Certifying the spin gap of a bow tie in the extended Hubbard model

The five sites have one orbital each, and the six bonds are 1–2–3, 4–5, 1–3, 1–4 and 1–5. The Hamiltonian is H = −t Σ hᵢⱼ + U Σ nᵢ↑nᵢ↓ + V Σ (nᵢ − 1)(nⱼ − 1), where hᵢⱼ = Σσ (c†ᵢσ cⱼσ + h.c.) hops along a bond. Here t = 1, U = 2 and V = 1 on the bonds, so energies are in units of t.

For six electrons in this finite lattice model, E(S) is the lowest energy with total spin S. Which spin lies lowest, and by how much?

Bounds are rounded outwards (lower ones down, upper ones up). Gaps and percentages come from the rounded numbers.

The one-electron levels are −2.562, −1, 1 (twice) and 1.562, so six free electrons leave an open shell, with two in the two orbitals at 1. That level is spanned by |2⟩ − |3⟩ and |4⟩ − |5⟩, which share no site.

S | multiplets | free electrons | E(S) ≤ (numerical eigenvector)
0 | 50 | −5.12 | −2.9076
1 | 45 | −5.12 | −2.8949
2 | 5 | −2.56 | −0.5615

The trial states suggest Δ = E(1) − E(0) ≈ 0.0127, but a positive lower bound on Δ needs a lower bound on E(1) above −2.9076. We minimize ⟨H⟩ over moments for which ⟨A†B⟩ is a positive semidefinite matrix, and verify the dual solution in interval arithmetic. The sector enters as ⟨A†Z⟩ = 0 for Z = Σnᵢ − 6 and the total Sᶻ − S and S⁺, which annihilate a multiplet's top state. Operators that lead to an impossible sector are set to annihilate the state. Moments are averaged over the eight permutations of the sites that preserve H. Rung 0 draws A and B from 1, cᵢσ, nᵢ, nᵢ↑nᵢ↓, cᵢ↑cᵢ↓ and the spins Sᵢ, and each later rung adds a family, all together with adjoints, spin-rotated images and i ↔ j.

rung | added | moments | seconds | E(0) ≥ | E(1) ≥ | Δ ≥ | Δ ≤
0 | – | 23 and 39 | 0.08 | −3.3198 | −3.3198 | −0.4122 | 0.4249
1 | nᵢ↓cᵢ↑ on the 5 sites | 30 and 53 | 0.08 | −3.2029 | −3.0735 | −0.1659 | 0.3080
2 | c†c and cc on all 10 pairs (the D, Q and G conditions) | 60 and 120 | 0.2 | −2.9101 | −2.8950 | 0.0126 | 0.0152
3 | Sᶻᵢcⱼ↑ + S⁻ᵢcⱼ↓ on the 6 bonds | 73 and 149 | 0.3 | −2.9093 | −2.8950 | 0.0126 | 0.0144
4 | nᵢcⱼ↑ on the 6 bonds | 91 and 187 | 0.3 | −2.9078 | −2.8950 | 0.0126 | 0.0129

Rung 2 is the first to prove Δ > 0, and the last bracket is 2.4% as wide as the expected gap. For the other spins, a certified diagonalization gives E(2) ≥ −0.5616. So the ground state is a singlet, and these bounds put every other spin at least 0.0126 higher. Here the sectors are small enough for verified Cholesky factorizations of H − E. With the numerical eigenvectors they give −2.9077 ≤ E(0) ≤ −2.9076 and −2.8950 ≤ E(1) ≤ −2.8949, so 0.0126 ≤ Δ ≤ 0.0128. The differences of each rung's two lower bounds, 0.1294, 0.0151, 0.0143 and 0.0128 from rung 1 on, are only estimates. At rung 4, a rotation-invariant mixture with only ⟨S²⟩ ≥ 2 has 91 moments and gives E(1) ≥ −2.8975, a loss of 0.0025. Keeping Sᶻ = 1 but dropping the condition on S⁺ gives −2.8950, with no loss at these digits.

Some uncertified moments at rung 4, beside the symmetry-averaged trial states', are:

moment | S = 0, optimum | S = 0, trial | S = 1, optimum | S = 1, trial
⟨Sᶻ₁⟩ | 0.000 | 0.000 | −0.021 | −0.021
⟨Sᶻ₂⟩ | 0.000 | 0.000 | 0.255 | 0.255
⟨h₁₂⟩ | 0.935 | 0.936 | 0.935 | 0.935
⟨h₂₃⟩ | 0.660 | 0.660 | 0.665 | 0.665
electrons per orbital at −2.562 | 1.995 | 1.995 | 1.992 | 1.992
electrons per orbital at −1.000 | 1.984 | 1.984 | 1.991 | 1.991
electrons per orbital at 1.000 | 1.000 | 1.000 | 1.000 | 1.000
electrons per orbital at 1.562 | 0.021 | 0.021 | 0.017 | 0.017

For other values of V the first rungs give these lower bounds on Δ.

V | E(0) ≤ | E(1) ≤ | difference | rung 1 | rung 2 | rung 3 | rung 4
0 | −2.180 | −2.128 | 0.052 | −0.065 | 0.051 | 0.051 | 0.051
0.25 | −2.325 | −2.284 | 0.041 | −0.091 | 0.040 | 0.040 | 0.040
0.5 | −2.493 | −2.463 | 0.030 | −0.118 | 0.029 | 0.029 | 0.029
2 | −4.053 | −4.053 | 0.000 | −0.229 | −0.001 | −0.001 | −0.001